The size of the ground state of a Coulomb, logarithmic and linear potential for bottom–charm mesons, from energies alone

In the continuum in three dimensions, H = −0.4∇² + V(r), in GeV and GeV⁻¹, for a reduced mass of 1.25, with V(r) = −0.25/r + 0.2 ln r + 0.1r. Without its wavefunction, bound the ground state's kinetic energy ⟨T⟩, ⟨r²⟩, ⟨1/r⟩, the density at the origin, and the polarizability α, defined by the second-order shift −½αF² under a potential Fz. Each gap is relative to the middle of its interval.

Bounds are rounded outwards (lower ones down, upper ones up), and the least transition energy Δ is rounded down. Gaps and other percentages come from the printed numbers.

Validated node counts give 0.316835 < E < 0.3168351 for the ground state, and put the lowest p level above 0.656113. So every dipole transition costs at least Δ = 0.339277. The Thomas–Reiche–Kuhn sum Σ(Eₙ − E)|⟨n|z|0⟩|² = 0.4 then gives ⟨r²⟩ ≤ 1.2/Δ ≤ 3.5370 and ⟨T⟩ ≥ 3Δ/4 ≥ 0.25445 (Bertlmann–Martin).

For any f, the ground-state energy E(δ) of H + δf is concave in δ, with slope ⟨f⟩ at 0. So ⟨f⟩ lies between (E(δ) − E)/δ and (E − E(−δ))/δ, which need only lower bounds on E(±δ) and the upper bound on E. A numerical wavefunction was used to choose the size of δ, but any δ gives valid bounds.

For f = T, which changes the mass:
δ | E(δ) above | lower | E(−δ) above | upper | gap
0.1 | 0.34406 | 0.272 | 0.28658 | 0.303 | 11%
0.02 | 0.3225016 | 0.2833 | 0.3110487 | 0.2894 | 2.1%
0.004 | 0.3179778 | 0.2856 | 0.3156875 | 0.2869 | 0.45%

For f = r², H − δf is unbounded below, which gives no upper bound:
δ | E(δ) above | lower
0.01 | 0.34866 | 3.18
0.002 | 0.3235112 | 3.338
0.0004 | 0.3181848 | 3.3742

For f = 1/r:
δ | E(δ) above | lower | E(−δ) above | upper | gap
0.05 | 0.357499 | 0.813 | 0.274443 | 0.848 | 4.2%
0.01 | 0.3251037 | 0.8268 | 0.3084973 | 0.8338 | 0.84%
0.002 | 0.3184943 | 0.8296 | 0.3151730 | 0.8311 | 0.18%

For f = V′ = 0.05(5/r² + 4/r + 2):
δ | E(δ) above | lower | E(−δ) above | upper | gap
0.02 | 0.328052 | 0.560 | 0.305278 | 0.578 | 3.2%
0.004 | 0.3191047 | 0.5674 | 0.3145518 | 0.5709 | 0.61%
0.0008 | 0.3172900 | 0.56862 | 0.3163795 | 0.56950 | 0.15%

From ⟨T⟩ ≤ 0.2869, Heisenberg's inequality gives ⟨r²⟩ ≥ 0.9/⟨T⟩ ≥ 3.1369, and its Coulomb version gives ⟨1/r⟩ ≤ √(⟨T⟩/0.4) ≤ 0.84691. The first is exact for a Gaussian and the second for an exponential. At the uncertified true values, ⟨T⟩ ≈ 0.28628, ⟨r²⟩ ≈ 3.3838 and ⟨1/r⟩ ≈ 0.83031, these two inequalities miss by 7.1% and 1.9%, while the sum rule misses ⟨r²⟩ by 4.5% and ⟨T⟩ by 11%.

Altogether 3.3742 ≤ ⟨r²⟩ ≤ 3.537. Since α = 2Σ|⟨n|z|0⟩|²/(Eₙ − E), Cauchy–Schwarz with the sum rule gives α ≥ ⟨r²⟩²/1.8 ≥ 6.32 (Kirkwood), and replacing each denominator by Δ gives α ≤ 2⟨r²⟩/(3Δ) ≤ 6.96. By Schwinger's identity, |ψ(0)|² = ⟨V′⟩/(1.6π) is between 0.11312 and 0.11330.

The same steps for other parameters, each with its own small δ:
- V = −0.25/r + 0.4 ln r + 0.1r has Δ = 0.4592 and 0.3444 ≤ ⟨T⟩ ≤ 0.3931, so 2.289 ≤ ⟨r²⟩ ≤ 2.614, which miss the uncertified 2.4840 by 7.9% and 5.2%. Concavity gives ⟨r²⟩ ≥ 2.476, so 3.40 ≤ α ≤ 3.80.